CN¹²⁺ at a bond length of 0.15: a lower bound from the local energy, built term by term

An electron moves around two fixed nuclei on the z axis: A, of charge 7, at z = −0.075, and B, of charge 6, at z = 0.075. Its distances are a from A and b from B. E is the ground-state energy. In atomic units, without the constant Coulomb energy between A and B,
  H = −∇²/2 + V, with V = −7/a − 6/b.
A large variational calculation gives E ≈ −61.9902 (computed), and the continuum starts at 0. The task is to prove a lower bound without a basis set.

The configurations are |a − b| ≤ 0.15 ≤ a + b. Let c = (a² + b² − 0.0225)/(2ab), the cosine of the angle between the directions to A and B. The lowest state is unique and has no nodes, so it is a function of a and b. With Δ = ∇²,
  |∇a|² = 1, |∇b|² = 1, ∇a·∇b = c, Δa = 2/a, Δb = 2/b.

The local energy of φ = exp(−S) is
  W = Hφ/φ = V + ΔS/2 − |∇S|²/2.
For any state ψ of this form, integration by parts gives ⟨ψ|H − W|ψ⟩ = ∫|∇ψ − ψ∇φ/φ|²/2 ≥ 0, so E ≥ inf W (Barta's inequality). Here S must be finite inside the region. It may have cusps, but no kink across a surface, which would add a delta function to W. W is concave in the coefficients of S, so optimizing them is a convex problem with one constraint for each configuration, and only a few constraints are active. Adding a multiple of f to S changes W at the rate Δf/2 − ∇S·∇f. It can raise the best bound by at most its coefficient times the sum of these rates, weighted by the active constraints' Lagrange multipliers. Limits are for ε → 0⁺. Where W diverges, the constraint is that its leading coefficient is not negative, and the rates are those of that coefficient. The rates use the printed coefficients. Multipliers and optimized values are only computed. The multipliers add up to 1, apart from those where W diverges, and negligible ones are left out. “Proved” means that W ≥ the bound, with its denominators cleared, was verified rigorously for all configurations by Bernstein subdivision. Proved bounds are rounded down, and the gaps and their percentages come from the bounds and E as printed.

Start with S = αa + βb, for which
  W = (α − 7)/a + (β − 6)/b − α²/2 − β²/2 − αβc.
With β = 6 and α = 7, E ≥ −85 is proved, which leaves a gap of 23 to the computed E.
At the optimum, the active constraints are:
  (1) a = 0.2, b = 0.35 (on the axis, on the side of A): W = −α²/2 − αβ − β²/2 + 5α + 20β/7 − 365/7, multiplier 1
  (2) a = 0.15 + ε, b = ε (at B): εW → β − 6, multiplier 10
  (3) a = ε, b = 0.15 + ε (at A): εW → α − 7, multiplier 8
Constraint (1) lies on a = b − 0.15, where
  W = (β − 6)/b − (α + β)²/2 + 20(α − 7)/(20b − 3).

Each new term comes from a scan of simple ones, with constants sized from the variational wave function. Every candidate in turn is added, with all the coefficients roughly optimized, and one is picked by how much of the gap it closes, with a penalty for a long Δf. The other candidates shown are sampled afterwards, favouring those that gain, but leaving out any that beat it or nearly tie. Pairs of the candidates shown are tried too, though some may be skipped. A pair is kept only if it looks clearly better than those tried that include the term picked and have no tiny coefficient. The search also tries dropping a term that it added earlier, or changing any constant in it. These tries are reported only when they are adopted.

Round 1. About 50 candidates are tried for a term γf, including these:
  f = ab/(0.3 + a + b), Δf = 2a/(b(0.3 + a + b)) + 2b/(a(0.3 + a + b)) + 2c/(0.3 + a + b) − 2a(2 + c)/(0.3 + a + b)² − 2b(2 + c)/(0.3 + a + b)² + 4ab(1 + c)/(0.3 + a + b)³.
  f = ab, Δf = 2a/b + 2b/a + 2c. It makes ε²W → −2γ² at a = 1/ε + 0.15, b = 1/ε, so γ = 0.
  f = b²/(0.5 + b), Δf = 6/(0.5 + b) − 6b/(0.5 + b)² + 2b²/(0.5 + b)³.
  f = (a − b)², Δf = 12 − 4a/b − 4b/a − 4c.
  f = ln(0.2 + a), Δf = 2/(a(0.2 + a)) − 1/(0.2 + a)².
  f = ln(0.65 + a − b), Δf = 2/(a(0.65 + a − b)) − 2/(b(0.65 + a − b)) + 2(c − 1)/(0.65 + a − b)².
  f = b/(0.2 + a), Δf = 2/(b(0.2 + a)) − 2b/(a(0.2 + a)²) − 2c/(0.2 + a)² + 2b/(0.2 + a)³.
With all the coefficients optimized again:
  f | rates at (1), (2), (3) | weighted sum | best γ | bound
  ab/(0.3 + a + b) | −3.8, 0.33, 0.33 | 2.1 | 8.9 | −67.9
  b²/(0.5 + b) | −6.2, 0, 0 | −6.2 | no gain (meaning under about 1% of what is left to gain)
  (a − b)² | −0.64, −0.3, −0.3 | −6.0 | −5.4 | −63.8
  ln(0.2 + a) | −23, 0, 5 | 17 | no gain
  ln(0.65 + a − b) | 4.3, −1.3, 2 | 7.3 | 4.7 | −65.4
  b/(0.2 + a) | −8.6, 2.9, −3.8 | −10 | −0.83 | −78.1
Keep (a − b)², so that S = αa + βb + γ(a − b)².
With γ = −5.4, β = 4.6 and α = 5.77, E ≥ −63.82 is proved, which leaves a gap of 1.8.
At the optimum, the active constraints are:
  (1) a = 0.1, b = 0.173 (on the side of A): multiplier 0.75
  (2) a = 0.201, b = 0.073 (on the side of B): multiplier 0.25

Round 2. About 45 candidates are tried for a term δf, including these:
  f = ln(0.1 + a + b), Δf = 2/(a(0.1 + a + b)) + 2/(b(0.1 + a + b)) − 2(1 + c)/(0.1 + a + b)².
  f = ln(0.1 + b²), Δf = 6/(0.1 + b²) − 4b²/(0.1 + b²)².
  f = ab/(0.3 + a + b).
  f = ln(0.2 + a² + b²), Δf = (249 + 400a² + 400b²)/(4(1 + 5a² + 5b²)²).
  f = ab/(1 + a + b), Δf = 2a/(b(1 + a + b)) + 2b/(a(1 + a + b)) + 2c/(1 + a + b) − 2a(2 + c)/(1 + a + b)² − 2b(2 + c)/(1 + a + b)² + 4ab(1 + c)/(1 + a + b)³.
With all the coefficients optimized again:
  f | rates at (1), (2) | weighted sum | best δ | bound
  ln(0.1 + a + b) | −10, −13 | −11 | −0.13 | −62.34
  ln(0.1 + b²) | 0.60, 14 | 4.0 | 0.13 | −63.50
  ab/(0.3 + a + b) | 0.12, 1.1 | 0.37 | 3.3 | −62.87
  ln(0.2 + a² + b²) | 5.7, 1.6 | 4.7 | 0.31 | −62.48
  ab/(1 + a + b) | 0.27, 0.78 | 0.40 | 2.6 | −62.83
Keep ln(0.1 + a + b), so that S = αa + βb + γ(a − b)² + δ ln(0.1 + a + b).
With δ = −0.13, γ = −5.3, β = 4.943 and α = 6.12, E ≥ −62.36 is proved, which leaves a gap of 0.37.
At the optimum, the active constraints are:
  (1) a = 0.132, b = 0.205 (on the side of A): multiplier 0.79
  (2) a = 0.232, b = 0.104 (on the side of B): multiplier 0.11
  (3) a = 0.0385, b = 0.1115 (between A and B, on the side of A): multiplier 0.08
  (4) a = 0.139, b = 0.011 (between A and B, on the side of B): multiplier 0.02
Constraint (3) lies on a = 0.075 + 0.5ℓ, b = 0.075 − 0.5ℓ for some ℓ, where
  W = 4γ + 40(α + 4δ − 7)/(3 + 20ℓ) + 80γℓ/(3 + 20ℓ) + 40(β + 4δ − 6)/(3 − 20ℓ) − 80γℓ/(3 − 20ℓ) − (α − β + 4γℓ)²/2.

Round 3. About 45 candidates are tried for a term ηf, including these:
  f = ln(0.01 + b²), Δf = 6/(0.01 + b²) − 4b²/(0.01 + b²)².
  f = ab/(1 + a + b).
  f = ln(a + b), Δf = 2/(a(a + b)) + 2/(b(a + b)) − 2(1 + c)/(a + b)².
  f = ln(0.35 + a − b), Δf = 2/(a(0.35 + a − b)) − 2/(b(0.35 + a − b)) + 2(c − 1)/(0.35 + a − b)².
With all the coefficients optimized again:
  f | rates at (1), (2), (3), (4) | weighted sum | best η | bound
  ln(0.01 + b²) | −39, −4.7, 110, 290 | −17 | no gain
  ab/(1 + a + b) | −0.29, −0.054, 1.7, 9.9 | 0.099 | 0.59 | −62.30
  ln(a + b) | −30, −34, 230, 650 | 4.0 | 0.019 | −62.28
  ln(0.35 + a − b) | 2.5, −11, 16, −180 | −1.6 | −0.14 | −62.14
Keep ln(0.35 + a − b), so that S = αa + βb + γ(a − b)² + δ ln(0.1 + a + b) + η ln(0.35 + a − b).
With η = −0.14, δ = −0.132, γ = −5.85, β = 4.569 and α = 6.475, E ≥ −62.139 is proved, which leaves a gap of 0.15.
At the optimum, the active constraints are:
  (1) a = 0.126, b = 0.212 (on the side of A): multiplier 0.7799
  (2) a = 0.117, b = 0.033 (between A and B, on the side of B): multiplier 0.12
  (3) a = 0.094, b = 0.244 (on the axis, on the side of A): multiplier 0.09
  (4) a = 0.21, b = 0.13 (on the side of B): multiplier 0.01
  (5) a = 0.03, b = 0.12 (between A and B, on the side of A): multiplier 0.0001

Round 4. About 45 candidates are tried for a term ζf, including these:
  f = b²/(0.05 + b), Δf = 6/(0.05 + b) − 6b/(0.05 + b)² + 2b²/(0.05 + b)³.
  f = ln(0.03 + a² + b²), Δf = 500(9 + 80a² + 80b²)/(3 + 100a² + 100b²)².
  f = (a − b)⁴, Δf = 8(a − b)³/a − 8(a − b)³/b + 24(1 − c)(a − b)².
  f = ln(a + b).
  f = (a − b)⁶, Δf = 12(a − b)⁵/a − 12(a − b)⁵/b + 60(1 − c)(a − b)⁴.
With all the coefficients optimized again:
  f | rates at (1), (2), (3), (4), (5) | weighted sum | best ζ | bound
  b²/(0.05 + b) | −3.57, 23.2, −6.06, −0.774, 10.8 | −0.55 | no gain
  ln(0.03 + a² + b²) | −24, 130, −34, −24, 140 | −6.4 | −0.011 | −62.098
  (a − b)⁴ | 0.019, 0.12, −0.088, 0.017, 0.14 | 0.021 | 2.9 | −62.095
  ln(a + b) | −31, 260, −36, −30, 280 | 3.5 | 0.019 | −62.074
  (a − b)⁶ | 0.00040, 0.0025, −0.0030, 0.00031, 0.0033 | 0.00035 | 80 | −62.121
Keep ln(a + b), so that S = αa + βb + γ(a − b)² + δ ln(0.1 + a + b) + η ln(0.35 + a − b) + ζ ln(a + b).
With ζ = 0.02, η = −0.14, δ = −0.173, γ = −5.84, β = 4.604 and α = 6.511, E ≥ −62.079 is proved, which leaves a gap of 0.089.
At the optimum, the active constraints are:
  (1) a = 0.159, b = 0.245 (on the side of A): multiplier 0.39
  (2) a = 0.247, b = 0.163 (on the side of B): multiplier 0.28
  (3) a = 0.137, b = 0.053 (on the side of B): multiplier 0.18
  (4) a = 0.052, b = 0.138 (on the side of A): multiplier 0.14
  (5) a = 0.02, b = 0.17 (on the axis, on the side of A): multiplier 0.01

Round 5. About 40 candidates are tried for a term κf, including these:
  f = ln(0.03 + ab), Δf = 2a/(b(0.03 + ab)) + 2b/(a(0.03 + ab)) + 2c/(0.03 + ab) − a²/(0.03 + ab)² − b²/(0.03 + ab)² − 2abc/(0.03 + ab)².
  f = (a − b)⁴.
  f = ln(0.05 + b²), Δf = 6/(0.05 + b²) − 4b²/(0.05 + b²)².
  f = ab. It makes ε²W → −2κ² at a = 1/ε + 0.15, b = 1/ε, so κ = 0.
  f = ln(0.02 + (a − b)²), Δf = 4(a − b)/(a(0.02 + (a − b)²)) − 4(a − b)/(b(0.02 + (a − b)²)) + 4(1 − c)/(0.02 + (a − b)²) + 8(a − b)²(c − 1)/(0.02 + (a − b)²)².
  f = (a − b)²/(0.02 + (a − b)²), Δf = (9 − 2550a² + 5100ab − 2550b² + 20000a⁴ − 80000a³b + 120000a²b² − 80000ab³ + 20000b⁴)/(4ab(1 + 50a² − 100ab + 50b²)³).
  f = ab/(0.1 + a + b), Δf = 2a/(b(0.1 + a + b)) + 2b/(a(0.1 + a + b)) + 2c/(0.1 + a + b) − 2a(2 + c)/(0.1 + a + b)² − 2b(2 + c)/(0.1 + a + b)² + 4ab(1 + c)/(0.1 + a + b)³.
With all the coefficients optimized again:
  f | rates at (1), (2), (3), (4), (5) | weighted sum | best κ | bound
  ln(0.03 + ab) | −28, −29, 46, 45, 210 | −2.4 | −0.0045 | −62.069
  (a − b)⁴ | 0.013, 0.012, 0.064, 0.071, −0.60 | 0.024 | 2.9 | −62.035
  ln(0.05 + b²) | −24, −11, 45, 22, −15 | −1.4 | no gain
  ln(0.02 + (a − b)²) | −3.9, −5.3, −30, −21, −310 | −14 | −0.0043 | −62.025
  (a − b)²/(0.02 + (a − b)²) | −8.4, −9.4, −52, −46, −150 | −23 | −0.0026 | −62.027
  ab/(0.1 + a + b) | −2.17, −2.20, 3.81, 3.66, 21.1 | −0.053 | no gain
Keep ln(0.02 + (a − b)²), so that S = αa + βb + γ(a − b)² + δ ln(0.1 + a + b) + η ln(0.35 + a − b) + ζ ln(a + b) + κ ln(0.02 + (a − b)²).
With κ = −0.0044, ζ = 0.02, η = −0.107, δ = −0.174, γ = −5.495, β = 4.6924 and α = 6.4206, E ≥ −62.027 is proved, which leaves a gap of 0.037.

So far, S = 6.4206a + 4.6924b − 5.495(a − b)² − 0.174 ln(0.1 + a + b) − 0.107 ln(0.35 + a − b) + 0.02 ln(a + b) − 0.0044 ln(0.02 + (a − b)²)
gives E ≥ −62.027. The gap is 0.16% of the first one, and 0.059% of the binding energy. Optimized, all the terms give −62.025, and leaving out one that was added earlier would give:
  without (a − b)²: −63.79
  without ln(0.1 + a + b): −62.33
  without ln(0.35 + a − b): −62.23
  without ln(a + b): −62.086

The search went further. Those steps are left out, as each gained little or was not proved, but they did lead to a better bound. The best one proved is E ≥ −62.023, which leaves a gap of 0.033, and comes from
  S = 6.3655a + 4.746b − 5.392(a − b)² − 0.1738 ln(0.1 + a + b) − 0.088 ln(0.35 + a − b) + 0.02 ln(a + b) − 0.005 ln(0.02 + (a − b)²) − 0.2(a − b)³.